Adsorbed layer on the rectangular lattice, with a hard core, V₂, V₃ and V₄

The infinite rectangular lattice consists of the integer points (x, y), with metric R² = x² + 2y². Each site has an occupation n = 0 or 1, and H = Σ V nᵢnⱼ, counting each pair once, with couplings labelled by symmetry class. No two particles may form a pair of class 1. The particles model adatoms on the hollow sites of an fcc(110) face, ignoring any lower symmetry of the substrate.

class | R² | example | pairs per site
1 | 1 | (0,0) to (1,0) | 1
2 | 2 | (0,0) to (0,1) | 1
3 | 3 | (0,0) to (1,1) | 2
4 | 4 | (0,0) to (2,0) | 1

Bound the least energy per site E₀ at each coverage θ from 0 to close packing, for (V₂, V₃, V₄) = (5, 4, 5), (−5, 1, 1), (8, −1, 4), (10, 1, 6), (5, 4, −1), (10, 10, 7) and (5, 2, −2).

With spatial averages θ = ⟨n⟩ and P = ⟨nᵢnⱼ⟩, the energy per site is E = V₂P₂ + 2V₃P₃ + V₄P₄. An inequality that holds in every state of a small cluster can be averaged over all the cluster's symmetry images. That makes it a linear constraint on these moments in any configuration, periodic or not. Below, a, b, c, … are the values on a cluster's sites, in order, and brackets give the classes of their pairs. Coexisting domains of two structures attain the chord between their points (θ, E). Kanamori's method proves a chord to be E₀ by writing E minus the chord as a sum of nonnegative terms.

For (5, 4, 5), E = 5P₂ + 8P₃ + 5P₄. A search of periodic cells suggests these structures, with moments (θ, P₂, P₃, P₄):
I: the empty lattice; (0, 0, 0, 0); E = 0
II: particles only where x + 2y ≡ 0 mod 4 (4-site cell); (1/4, 0, 0, 0); E = 0
III: particles only where x − y ≡ 0 mod 3 (3-site cell); (1/3, 0, 1/6, 0); E = 4/3
IV: particles only where x ≡ 0 mod 2 (2-site cell); (1/2, 1/2, 0, 1/2); E = 5

Chord I–II is exact, as E = 5P₂ + 8P₃ + 5P₄ ≥ 0.
On the 4-site cluster a (−1,0), b (0,0), c (1,0), d (0,1) [ab, bc excluded; bd in class 2; ad, cd in 3; ac in 4], the integer N = a+b+c+d has ⟨N⟩ = 4θ and ⟨N²⟩ = 4θ + 2P₂ + 4P₃ + 2P₄, so (N−1)(N−2) ≥ 0 gives L₁ = 1 − 4θ + P₂ + 2P₃ + P₄ ≥ 0.
Chord II–III is exact, as E − (16θ − 4) = 4L₁ + P₂ + P₄ ≥ 0.
On the straight row a (0,0), b (1,0), c (2,0) [ab, bc excluded; ac in 4], (a+b+c−1)(a+b+c−2) ≥ 0 gives L₂ = 1 − 3θ + P₄ ≥ 0.
On the rectangle a (0,0), b (1,0), c (0,1), d (1,1) [ab, cd excluded; ac, bd in 2; ad, bc in 3], N = a+b+c+d has ⟨N⟩ = 4θ and ⟨N²⟩ = 4θ + 4P₂ + 4P₃, so (N−1)(N−2) ≥ 0 gives L₃ = 1 − 4θ + 2P₂ + 2P₃ ≥ 0.
Chord III–IV is exact, as E − (22θ − 6) = 3L₁ + 2L₂ + L₃ ≥ 0.
On (0,0), (2,0) [in class 4], L₄ = ⟨b(1−a)⟩ = θ − P₄ ≥ 0.
Also 1/2 − θ = (1/2)L₂ + (1/2)L₄, so IV is close-packed.

So at chemical potential μ the ground state has θ = 1/4 for 0 < μ < 16 and θ = 1/3 for 16 < μ < 22. A linear program at fixed θ also bounds E₀, starting from the range that the one-site moment leaves each term alone (Fréchet's inequalities). The table gives its bound at the θ of II, III and IV as larger clusters are admitted, and the worst gap there, relative to |E| = 5 of IV.

θ | 1/4 | 1/3 | 1/2 | gap
each term alone (Fréchet) | 0 | 0 | 0 | 100%
plus L on ≤ 3 sites | 0 | 0 | 5/2 | 50%
plus L on ≤ 4 sites | 0 | 4/3 | 5 | 0

For (−5, 1, 1), E = −5P₂ + 2P₃ + P₄. The candidates are:
I: θ = 0, E = 0
V: particles only where x ≡ 0 mod 3 (3-site cell); (1/3, 1/3, 0, 0); E = −5/3
IV: θ = 1/2, E = −2

On (0,0), (0,1) [in class 2], L₅ = ⟨b(1−a)⟩ = θ − P₂ ≥ 0.
Chord I–V is exact, as E + 5θ = 5L₅ + 2P₃ + P₄ ≥ 0.
Chord V–IV is exact, as E − (−2θ − 1) = L₂ + 5L₅ + 2P₃ ≥ 0.
So θ = 1/3 for −5 < μ < −2.

For (8, −1, 4), E = 8P₂ − 2P₃ + 4P₄. The candidates are:
I: θ = 0, E = 0
III: θ = 1/3, E = −1/3
VI: particles only where x + y ≡ 0 mod 2 (2-site cell); (1/2, 0, 1/2, 1/2); E = 1

On (0,0), (2,0), (1,1) [ac, bc in 3; ab in 4], (a+b−c)(a+b−c−1) ≥ 0 gives L₆ = θ − 2P₃ + P₄ ≥ 0.
Chord I–III is exact, as E + θ = L₆ + 8P₂ + 3P₄ ≥ 0.
Chord III–VI is exact, as E − (8θ − 3) = 3L₂ + L₆ + 8P₂ ≥ 0.
So θ = 1/3 for −1 < μ < 8.

For (10, 1, 6), E = 10P₂ + 2P₃ + 6P₄. The candidates are:
I: θ = 0, E = 0
II: θ = 1/4, E = 0
III: θ = 1/3, E = 1/3
VI: θ = 1/2, E = 4

Chord I–II is exact, as E = 10P₂ + 2P₃ + 6P₄ ≥ 0.
Chord II–III is exact, as E − (4θ − 1) = L₁ + 9P₂ + 5P₄ ≥ 0.
Chord III–VI is exact, as E − (22θ − 7) = 6L₂ + L₃ + 8P₂ ≥ 0.
So θ = 1/4 for 0 < μ < 4 and θ = 1/3 for 4 < μ < 22. At θ = 1/2 the linear program's bound, with Fréchet's inequalities always kept, drops from 4 to 10/3 without L₂ and 7/2 without L₃. No other single L matters there.

For (5, 4, −1), E = 5P₂ + 8P₃ − P₄. The candidates are:
I: θ = 0, E = 0
VII: particles only where 2x + y ≡ 0 mod 4 (4-site cell); (1/4, 0, 0, 1/4); E = −1/4
IV: θ = 1/2, E = 2

Chord I–VII is exact, as E + θ = L₄ + 5P₂ + 8P₃ ≥ 0.
Chord VII–IV is exact, as E − (9θ − 5/2) = (5/2)L₃ + L₄ + 3P₃ ≥ 0.
So θ = 1/4 for −1 < μ < 9. At θ = 1/2 the linear program's bound drops from 2 to 3/2 without L₃. No other single L matters there.

For (10, 10, 7), E = 10P₂ + 20P₃ + 7P₄. The candidates are:
I: θ = 0, E = 0
II: θ = 1/4, E = 0
IV: θ = 1/2, E = 17/2

Chord I–II is exact, as E = 10P₂ + 20P₃ + 7P₄ ≥ 0.
Chord II–IV is exact, as E − (34θ − 17/2) = 7L₁ + (3/2)L₃ + 3P₃ ≥ 0.
So θ = 1/4 for 0 < μ < 34.

For (5, 2, −2), E = 5P₂ + 4P₃ − 2P₄. The candidates are:
I: θ = 0, E = 0
VII: θ = 1/4, E = −1/2
VI: θ = 1/2, E = 1

Chord I–VII is exact, as E + 2θ = 2L₄ + 5P₂ + 4P₃ ≥ 0.
Chord VII–VI is exact, as E − (6θ − 2) = 2L₃ + 2L₄ + P₂ ≥ 0.
So θ = 1/4 for −2 < μ < 6. At θ = 1/2 the linear program's bound drops from 1 to 0 without L₃. No other single L matters there.

The searches whose results were kept took under 0.01 s, with candidate clusters and inequalities already listed.